A rotating quantum dot: 4 spin-polarized electrons with angular momentum 6 at coupling 4

In the 2D continuum and in oscillator units, 4 spin-polarized electrons have H = Σ (pᵢ² + rᵢ²)/2 + Σ 4/rᵢⱼ, with six pairs. Bound the lowest energy E with total angular momentum 6.

Final and intermediate bounds are rounded outwards (lower ones down, upper ones up), with their coefficients rounded in the safe direction. Gaps come from the printed bounds.

1. No repulsion. Angular momentum 6 takes at least 6 quanta, so E ≥ 6 + 4 = 10.

2. A tangent. 1/r is convex in r², so 1/r ≥ 3/(2d) − r²/(2d³) for any d > 0, which leaves a solvable oscillator. The sum of rᵢⱼ² is the particle number times the sum of squared distances from the centre of mass, so only the relative modes soften, to a frequency Ω. Here Ω² = 1 − 16/d³ and the constant is 36/d. The 6 quanta cost 1 each in the centre of mass and Ω < 1 otherwise, so with zero-point motion the oscillators give at least 1 + 9Ω. At and near the optimized d:
d = 2.7: Ω = √(1 − 16/2.7³) ≥ 0.4325 and E ≥ 1 + 9·0.4325 + 36/2.7 ≥ 18.225
d = 3.03: Ω = √(1 − 16/3.03³) ≥ 0.6517 and E ≥ 1 + 9·0.6517 + 36/3.03 ≥ 18.746
d = 3.8: Ω = √(1 − 16/3.8³) ≥ 0.8416 and E ≥ 1 + 9·0.8416 + 36/3.8 ≥ 18.048

3. A determinant. Fill the unit oscillator's orbitals, labelled by right and left circular quanta: (0,0) (1,0) (2,0) (3,0) for all spins parallel. The pair distribution follows from the form factors ⟨a|e^(ik·r)|b⟩, quoted without e^(−x/2), where x = k²/2. Each mode contributes the Laguerre polynomial Lₙ(y) on the diagonal, and the squared modulus (m!/n!)y^(n−m)[Lₘ^(n−m)(y)]² between m < n quanta, with y = x/2. The squared form factors between different orbitals are x/2 for (0,0)(1,0); x²/8 for (0,0)(2,0); x³/48 for (0,0)(3,0); x − x²/2 + x³/16 for (1,0)(2,0); 3x²/8 − x³/8 + x⁴/96 for (1,0)(3,0); 3x/2 − 3x²/2 + x³/2 − x⁴/16 + x⁵/384 for (2,0)(3,0).
The diagonal form factors sum to 4 − 3x + x²/2 − x³/48, whose square is 16 − 24x + 13x² − 19x³/6 + 3x⁴/8 − x⁵/48 + x⁶/2304.
Exchange removes the sum of all squared moduli, 4 + 3x²/2 − x³/2 + 11x⁴/96 − x⁵/96 + x⁶/2304.
Halving the rest, Σ⟨e^(ik·rᵢⱼ)⟩ = (6 − 12x + 23x²/4 − 4x³/3 + 25x⁴/192 − x⁵/192)e^(−x). By Fourier transformation, xʲe^(−x) adds to ⟨rˢ⟩ the Gaussian's value times (−s/2)(1 − s/2)…(j − 1 − s/2).
In Σ⟨1/rᵢⱼ⟩ the powers of x count as 1, 1/2, 3/4, 15/8, … times √(π/2), which gives (6 − 6 + 69/16 − 5/2 + 875/1024 − 315/2048)·√(π/2) ≤ 3.1499.
No particle can lose a quantum, so the centre of mass is in its ground state, and the relative motion has the oscillator energy 6 + 3 = 9, half of it kinetic.

4. The upper bound. Stretching only the relative coordinates by t gives ⟨H⟩ ≤ 1 + 9/(2t²) + 9t²/2 + 12.600/t. At t = 1.3, E ≤ 20.961.

Result: 18.746 ≤ E ≤ 20.961. The gap is 20.2% of the trial energy's rise above step 1, 10.961.

The single tangent and the same determinant at other couplings, with gaps relative to the upper bound's rise above 10:
Coupling 0.8: 11.9088 ≤ 1 + 9·√(1 − 3.2/2.6³) + 7.2/2.6 ≤ E ≤ 1 + (9/2)(1.07² + 1/1.07²) + 2.51992/1.07 ≤ 12.4376, a gap of 21.7%
Coupling 2.4: 15.465 ≤ 1 + 9·√(1 − 9.6/2.8³) + 21.6/2.8 ≤ E ≤ 1 + (9/2)(1.19² + 1/1.19²) + 7.55976/1.19 ≤ 16.903, a gap of 20.8%
Coupling 6: 22.550 ≤ 1 + 9·√(1 − 24/3.3³) + 54/3.3 ≤ E ≤ 1 + (9/2)(1.4² + 1/1.4²) + 18.8994/1.4 ≤ 25.616, a gap of 19.6%
Coupling 10: 29.451 ≤ 1 + 9·√(1 − 40/3.7³) + 90/3.7 ≤ E ≤ 1 + (9/2)(1.6² + 1/1.6²) + 31.499/1.6 ≤ 33.965, a gap of 18.8%
Coupling 20: 44.18 ≤ 1 + 9·√(1 − 80/4.45³) + 180/4.45 ≤ E ≤ 1 + (9/2)(1.96² + 1/1.96²) + 62.998/1.96 ≤ 51.61, a gap of 17.9%

Second case. 4 electrons (3 up, 1 down) have H = Σ (pᵢ² + rᵢ²)/2 + Σ 4/rᵢⱼ, with six pairs.

1. No repulsion. As in the last case.

2. A tangent. As in the last case.

3. A determinant. Fill the unit oscillator's orbitals, labelled by right and left circular quanta: (1,0) (2,0) (3,0) for spin up; (0,0) for spin down. The squared form factors between different orbitals are x − x²/2 + x³/16 for (1,0)(2,0); 3x²/8 − x³/8 + x⁴/96 for (1,0)(3,0); 3x/2 − 3x²/2 + x³/2 − x⁴/16 + x⁵/384 for (2,0)(3,0).
The diagonal form factors sum to 4 − 3x + x²/2 − x³/48, whose square is 16 − 24x + 13x² − 19x³/6 + 3x⁴/8 − x⁵/48 + x⁶/2304.
Exchange removes the sum of all squared moduli, 3 − x + 5x²/4 − 13x³/24 + 11x⁴/96 − x⁵/96 + x⁶/2304 (spin up) and 1 (spin down).
Halving the rest, Σ⟨e^(ik·rᵢⱼ)⟩ = (6 − 23x/2 + 47x²/8 − 21x³/16 + 25x⁴/192 − x⁵/192)e^(−x).
In Σ⟨1/rᵢⱼ⟩ the powers of x count as 1, 1/2, 3/4, 15/8, … times √(π/2), which gives (6 − 23/4 + 141/32 − 315/128 + 875/1024 − 315/2048)·√(π/2) ≤ 3.6296.
Its centre of mass isn't in the ground state, so the determinant is kept whole, with the oscillator energy 10, half of it kinetic.

4. The upper bound. Stretching that state by t gives ⟨H⟩ ≤ 5/t² + 5t² + 14.519/t. At t = 1.3, E ≤ 22.578.

Result: 18.746 ≤ E ≤ 22.578. The gap is 30.5% of the trial energy's rise above step 1, 12.578.

The single tangent and the same determinant at other couplings, with gaps relative to the upper bound's rise above 10:
Coupling 0.8: 11.9088 ≤ 1 + 9·√(1 − 3.2/2.6³) + 7.2/2.6 ≤ E ≤ 5(1.07² + 1/1.07²) + 2.90368/1.07 ≤ 12.8055, a gap of 32.0%
Coupling 2.4: 15.465 ≤ 1 + 9·√(1 − 9.6/2.8³) + 21.6/2.8 ≤ E ≤ 5(1.2² + 1/1.2²) + 8.71104/1.2 ≤ 17.932, a gap of 31.1%
Coupling 6: 22.550 ≤ 1 + 9·√(1 − 24/3.3³) + 54/3.3 ≤ E ≤ 5(1.42² + 1/1.42²) + 21.7776/1.42 ≤ 27.899, a gap of 29.9%
Coupling 10: 29.451 ≤ 1 + 9·√(1 − 40/3.7³) + 90/3.7 ≤ E ≤ 5(1.6² + 1/1.6²) + 36.296/1.6 ≤ 37.439, a gap of 29.1%
Coupling 20: 44.18 ≤ 1 + 9·√(1 − 80/4.45³) + 180/4.45 ≤ E ≤ 5(2² + 1/2²) + 72.592/2 ≤ 57.55, a gap of 28.1%

Those upper bounds use this case's own determinant. H doesn't involve spin, so every level of the more polarized first case also occurs here, and its upper bounds carry over. At coupling 4 that improves 22.578 to E ≤ 20.961.

Third case. 4 electrons (2 up, 2 down) have H = Σ (pᵢ² + rᵢ²)/2 + Σ 4/rᵢⱼ, with six pairs.

1. No repulsion. As in the last case.

2. A tangent. As in the last case.

3. A determinant. Fill the unit oscillator's orbitals, labelled by right and left circular quanta: (0,0) (1,0) for spin up; (2,0) (3,0) for spin down. The squared form factors between different orbitals are x/2 for (0,0)(1,0); 3x/2 − 3x²/2 + x³/2 − x⁴/16 + x⁵/384 for (2,0)(3,0).
The diagonal form factors sum to 4 − 3x + x²/2 − x³/48, whose square is 16 − 24x + 13x² − 19x³/6 + 3x⁴/8 − x⁵/48 + x⁶/2304.
Exchange removes the sum of all squared moduli, 2 + x²/4 (spin up) and 2 − 2x + 5x²/4 − 5x³/12 + 3x⁴/32 − x⁵/96 + x⁶/2304 (spin down).
Halving the rest, Σ⟨e^(ik·rᵢⱼ)⟩ = (6 − 11x + 23x²/4 − 11x³/8 + 9x⁴/64 − x⁵/192)e^(−x).
In Σ⟨1/rᵢⱼ⟩ the powers of x count as 1, 1/2, 3/4, 15/8, … times √(π/2), which gives (6 − 11/2 + 69/16 − 165/64 + 945/1024 − 315/2048)·√(π/2) ≤ 3.7643.
Its centre of mass isn't in the ground state, so the determinant is kept whole, with the oscillator energy 10, half of it kinetic.

4. The upper bound. Stretching that state by t gives ⟨H⟩ ≤ 5/t² + 5t² + 15.058/t. At t = 1.31, E ≤ 22.989.

Result: 18.746 ≤ E ≤ 22.989. The gap is 32.7% of the trial energy's rise above step 1, 12.989.

The single tangent and the same determinant at other couplings, with gaps relative to the upper bound's rise above 10:
Coupling 0.8: 11.9088 ≤ 1 + 9·√(1 − 3.2/2.6³) + 7.2/2.6 ≤ E ≤ 5(1.07² + 1/1.07²) + 3.01144/1.07 ≤ 12.9062, a gap of 34.3%
Coupling 2.4: 15.465 ≤ 1 + 9·√(1 − 9.6/2.8³) + 21.6/2.8 ≤ E ≤ 5(1.2² + 1/1.2²) + 9.03432/1.2 ≤ 18.201, a gap of 33.4%
Coupling 6: 22.550 ≤ 1 + 9·√(1 − 24/3.3³) + 54/3.3 ≤ E ≤ 5(1.44² + 1/1.44²) + 22.5858/1.44 ≤ 28.464, a gap of 32.0%
Coupling 10: 29.451 ≤ 1 + 9·√(1 − 40/3.7³) + 90/3.7 ≤ E ≤ 5(1.64² + 1/1.64²) + 37.643/1.64 ≤ 38.261, a gap of 31.2%
Coupling 20: 44.18 ≤ 1 + 9·√(1 − 80/4.45³) + 180/4.45 ≤ E ≤ 5(2² + 1/2²) + 75.286/2 ≤ 58.90, a gap of 30.1%

Those upper bounds use this case's own determinant. H doesn't involve spin, so every level of the more polarized first case also occurs here, and its upper bounds carry over. At coupling 4 that improves 22.989 to E ≤ 20.961.